A particle in a wavy disc with the harmonics 2, 3 and 5

A hard wall follows (1.5ρ cos t, ρ sin t), with ρ = 1 − 0.1 cos 2t + 0.1 cos 3t − 0.05 cos 5t. Bound the lowest eigenvalue λ of the continuum −∇² inside.

Bounds, including those on the sums u and v, are rounded outwards (lower ones down, upper ones up). Percentages come from the printed bounds.

The area is 1.516875π, so Faber–Krahn gives λ ≥ 3.812. In polar coordinates, these two sums solve −∇²ψ = k²ψ exactly, for k = 1.96 and 2.06:

u = J₀(1.96r) − 0.11 J₁(1.96r) cos θ + 0.3 J₂(1.96r) cos 2θ + 0.73 J₃(1.96r) cos 3θ − 0.21 J₄(1.96r) cos 4θ − 2 J₅(1.96r) cos 5θ
v = J₀(2.06r) − 0.12 J₁(2.06r) cos θ + 0.31 J₂(2.06r) cos 2θ + 0.62 J₃(2.06r) cos 3θ − 0.08 J₄(2.06r) cos 4θ − 1.3 J₅(2.06r) cos 5θ

Along the part of the wall that symmetry doesn't repeat, with each term rounded to three decimals and left out if that gives zero:

t | r, θ | u on the wall | v on the wall
0° | 1.425, 0.0° | −0.182 − 0.045 + 0.143 + 0.198 − 0.022 − 0.063 = 0.029 | −0.237 − 0.044 + 0.150 + 0.184 − 0.010 − 0.051 = −0.008
15° | 1.429, 10.1° | −0.186 − 0.044 + 0.134 + 0.172 − 0.017 − 0.041 = 0.018 | −0.241 − 0.042 + 0.141 + 0.160 − 0.008 − 0.033 = −0.023
30° | 1.383, 21.1° | −0.147 − 0.045 + 0.105 + 0.084 − 0.002 + 0.015 = 0.010 | −0.204 − 0.044 + 0.111 + 0.079 − 0.001 + 0.012 = −0.047
45° | 1.230, 33.7° | −0.003 − 0.047 + 0.050 − 0.028 + 0.010 + 0.032 = 0.014 | −0.065 − 0.049 + 0.054 − 0.027 + 0.004 + 0.026 = −0.057
60° | 1.060, 49.1° | 0.180 − 0.041 − 0.016 − 0.087 + 0.008 + 0.007 = 0.051 | 0.120 − 0.044 − 0.017 − 0.083 + 0.004 + 0.006 = −0.014
75° | 1.007, 68.1° | 0.239 − 0.024 − 0.075 − 0.083 − 0.012 = 0.045 | 0.181 − 0.026 − 0.083 − 0.080 − 0.010 = −0.018
90° | 1.100, 90.0° | 0.135 − 0.116 − 0.009 = 0.010 | 0.074 − 0.126 − 0.004 = −0.056
105° | 1.255, 111.9° | −0.028 + 0.021 − 0.095 + 0.139 − 0.001 + 0.034 = 0.070 | −0.090 + 0.021 − 0.102 + 0.131 + 0.028 = −0.012
120° | 1.346, 130.9° | −0.115 + 0.033 − 0.020 + 0.149 + 0.018 − 0.021 = 0.044 | −0.174 + 0.033 − 0.021 + 0.140 + 0.008 − 0.017 = −0.031
135° | 1.320, 146.3° | −0.091 + 0.043 + 0.053 + 0.033 + 0.012 − 0.044 = 0.006 | −0.151 + 0.044 + 0.056 + 0.031 + 0.005 − 0.036 = −0.051
150° | 1.262, 158.9° | −0.035 + 0.052 + 0.098 − 0.070 − 0.002 − 0.010 = 0.033 | −0.097 + 0.053 + 0.106 − 0.066 − 0.001 − 0.008 = −0.013
165° | 1.259, 169.9° | −0.033 + 0.055 + 0.124 − 0.133 − 0.011 + 0.023 = 0.025 | −0.094 + 0.056 + 0.133 − 0.125 − 0.005 + 0.019 = −0.016
180° | 1.275, 180.0° | −0.048 + 0.055 + 0.134 − 0.158 − 0.015 + 0.039 = 0.007 | −0.109 + 0.056 + 0.143 − 0.149 − 0.007 + 0.032 = −0.034

A fine grid with a bound on the second derivative proves u ≥ 0.0052 and v ≤ −0.0044 on the whole wall. As v(0) = 1, a nodal domain of v lies inside, so λ ≤ 2.06² = 4.2436. If u were negative somewhere inside, that nodal domain would have the level 1.96², and so by Faber–Krahn an area of at least 1.505π. For r ≤ 0.15, |Jₘ(x)| ≤ (x/2)ᵐ/m! gives u ≥ J₀(0.294) − 0.020 > 0. The remaining area 1.494375π is too small. So u is positive, and by Barta λ ≥ 1.96² = 3.8416. Linear programs for the coefficients, which must leave a margin for the gaps in the grid, give:

highest order | lower | upper | gap/upper | time
0 | 2.82 | 5.73 | 51% | 0.2 s
1 | 3.02 | 4.98 | 39% | 0.3 s
2 | 3.20 | 4.88 | 34% | 0.4 s
4 | 3.83 | 4.25 | 9.9% | 0.5 s
7 | 3.96 | 4.13 | 4.1% | 0.7 s
11 | 4.028 | 4.063 | 0.86% | 1.0 s
17 | 4.039 | 4.051 | 0.30% | 1.4 s

The best lower bound, 4.039, beats Faber–Krahn by 6.0%.